The second electron miniband of a CdZnSe/ZnSe superlattice with four layers in 9.2 nm

At zero in-plane momentum, an electron's envelope u(z) has H = −(d/dz) p (d/dz) + V, with p = (38.1/m) meV nm² for a relative mass m. These model layers repeat without end:

layer | material | d (nm) | V (meV) | m
1 | ZnSe | 1.2 | 250 | 0.16
2 | Cd0.3Zn0.7Se | 3 | 0 | 0.14
3 | ZnSe | 1 | 250 | 0.16
4 | Cd0.15Zn0.85Se | 4 | 120 | 0.15

Enclose miniband 2 for all Bloch vectors, in meV.

All bounds are rounded outwards (lower ones down, upper ones up). Widths, gaps and percentages come from the printed bounds.

A free (Neumann) cut lets u jump, so it can only lower the levels. A hard (Dirichlet) one forces u = 0, and can only raise them. Neither leaves any dependence on the Bloch vector. Cutting all four interfaces leaves boxes with levels V + p(jπ/d)², from j = 0 if free and j = 1 if hard. Here p ≈ 238.1, 272.1, 238.1, 254.0 and pπ²/d² ≈ 1632, 298.4, 2350, 156.7. Rounded outwards, the free levels start 0, 120, 250 and the hard ones 277, 299, 747.

Cutting through the middles of layers 1 and 3 leaves two wells.

between layers | lowest free levels ≥ | lowest hard levels ≤
1 and 3 | 55.3, 277.5 | 157.4, 632.8
3 and 1 | 144.1, 267.0 | 216.0, 504.6

Sorted, these put miniband 2 in [144.1, 216.0] and miniband 3 above 267.0, which proves a gap between them.

Each level is certified by a count. A layer's solution with end values u and w gives ⟨H − E⟩ = a(u² + w²) − 2buw, where q = √(|E − V|/p), a = pq cot qd and b = pq/sin qd (hyperbolic if E < V). Adding these forms gives an exact Schur complement, a cyclic matrix in which neighbouring interfaces couple by −b (the last by +b if u is antiperiodic). So the levels below E number Σ ⌊qd/π⌋, over layers with E > V, plus that matrix's negative pivots (Wittrick–Williams).

By Floquet theory the bottom of miniband 2 is the second antiperiodic level. At E = 166.5, with p and q unrounded in the later columns:

layer | E − V | q | qd | a | b
1 | −83.5 | 0.5922 | 0.711 | 230.7646 | 182.6715
2 | 166.5 | 0.7822 | 2.347 | −208.7990 | 298.1758
3 | −83.5 | 0.5922 | 0.592 | 265.3287 | 224.7573
4 | 46.5 | 0.4279 | 1.711 | −15.3900 | 109.7627

From the interface before layer 1, the diagonal is 215.3746, 21.9656, 56.5297, 249.9387 and the corner entry 109.7627. These rounded entries have pivots 215, −133, 725, 0.014, of the same signs as the exact ones, so the count is 0 + 1 = 1 and the bottom is above 166.5.

The top of miniband 2 is the second periodic level. At E = 201.7:

layer | E − V | q | qd | a | b
1 | −48.3 | 0.4504 | 0.540 | 217.391 | 189.097
2 | 201.7 | 0.8609 | 2.583 | −374.626 | 441.855
3 | −48.3 | 0.4504 | 0.450 | 254.011 | 230.262
4 | 81.7 | 0.5671 | 2.269 | −120.791 | 187.995

From the interface before layer 1, the diagonal is 96.600, −157.235, −120.615, 133.220 and the corner entry −187.995. These rounded entries have pivots 96.6, −527, 250, −0.27, of the same signs as the exact ones, so the count is 0 + 2 = 2 and the top is below 201.7.

Bisecting on the same count gives the levels for each choice of cut:

cut at | bottom ≥ | top ≤ | excess over the last row's width | time
every interface | 120 | 299 | 409% | –
every barrier | 144.1 | 216.0 | 104% | 0.1 s
middle of layer 1 only | 159.2 | 203.1 | 25% | 32 ms on average
middle of layer 2 only | 91 | 272 | 414% | –
middle of layer 3 only | 156.6 | 203.4 | 33% | –
middle of layer 4 only | 166 | 272 | 201% | –
no cut | 166.50 | 201.69 | – | 29 ms

The free cut in layer 3 loses about 9.9 at the bottom. Adding γu² just after it and subtracting γu² just before it changes nothing in the uncut crystal, but makes the bound 164.32 at γ = 62, 166.49 at γ = 120 and 158.74 at γ = 250 meV nm. These γ are chosen from the uncut crystal's edge state, as about half, once and twice its p(du/dz)/u ≈ 123 there.

With no cut, the bottom is also at most 166.51 and the top at least 201.68, so the width lies in [35.17, 35.19]. Miniband 1 ends in [90.91, 90.92], so the gap below lies in [75.58, 75.60]. Miniband 3 starts in [271.77, 271.78], so the gap above lies in [70.08, 70.10].